Frustrating spins 1/2 on a pair of butterflies linked at the wing tips

All 8 sites have spin s = 1/2. H = Σ J Sᵢ·Sⱼ over 12 bonds:
J = 1 on 1–2, 1–3, 1–4, 5–7, 5–8, 6–7, 6–8
J = −1 on 3–7, 4–8
J = x on 2–3, 2–4, 5–6
As x rises from 0, bound the first point x* at which the ground state's total spin changes.

Bounds are rounded outwards (lower ones down, upper ones up), and the intercepts and slopes of the states' lines are rounded up. Percentages come from the printed bounds.

Write H = A + xB. For x ≤ 0, Lieb–Mattis applies to the sublattices {1,5,6} and {2,3,4,7,8}, of spins 3×1/2 = 3/2 and 5×1/2 = 5/2, so S = 1. Let E be the lowest energy with S = 1, and F that of the other 4 sectors. Certified diagonalization (<0.1 s) gives, at x = 0:
S | multiplets | energy ≥ | slope ⟨B⟩ ≤
0 | 14 | −2.958 | −0.620
1 | 28 | −3.457 | 0.738
2 | 20 | −2.549 | 0.745
3 | 7 | −0.751 | 0.751
4 | 1 | 1.249 | 0.751

Split B into solvable pieces, with S(…) summing spins:
  S₂·S(3,4) ≥ −(1/2)×(1 + 1) = −1
  S₅·S₆ ≥ −(1/2)×(1/2 + 1) = −0.75
So B ≥ −1 − 0.75 = −1.75. By Weyl, F ≥ −2.958 − 1.75x while E's state at x = 0 gives E ≤ −3.456 + 0.738x, so x* ≥ 0.498/2.488 ≥ 0.200.

E and F are concave, so they lie above their chords and below their states' lines ⟨A⟩ + x⟨B⟩. The spin holds while one of E's lines is under F's chords, and has changed once one of F's lines is under E's chords. A coarse scan first finds the spin changed at x = 0.5, so start there.
x = 0.5: E ≥ −3.093 with line −3.447 + 0.71x, and F ≥ −3.292 (S = 0) with line −2.942 − 0.697x.
  −3.447 + 0.71x minus F's chord is −0.489 at 0 and 0.2 at 0.5, so x* ≥ 0.5×0.489/0.689 ≥ 0.3548.
  −2.942 − 0.697x minus E's chord is 0.515 at 0 and −0.1975 at 0.5, so x* ≤ 0.5×0.515/0.7125 ≤ 0.3615.
x = 0.36: E ≥ −3.1928 with line −3.453 + 0.7233x, and F ≥ −3.1949 (S = 0) with line −2.9481 − 0.6851x.
  −3.453 + 0.7233x minus F's chord is −0.495 at 0 and 0.002288 at 0.36, so x* ≥ 0.36×0.495/0.497288 ≥ 0.3583.
  −2.9481 − 0.6851x minus E's chord is 0.5089 at 0 and −0.001936 at 0.36, so x* ≤ 0.36×0.5089/0.510836 ≤ 0.3587.

So 0.3583 ≤ x* ≤ 0.3587. The width is 0.11% of the lower end, and Weyl's bound reached 56% of that end. To first order in x, S = 0 would cross at (−2.958 + 3.457)/(0.738 + 0.62) ≈ 0.367. Classical spins start to cant near 0.333. Further diagonalization finds a ground state with S = 0 at x = 0.36, 0.5, 1 and 1.5; S = 1 at x = 2, 3, 5 and 10.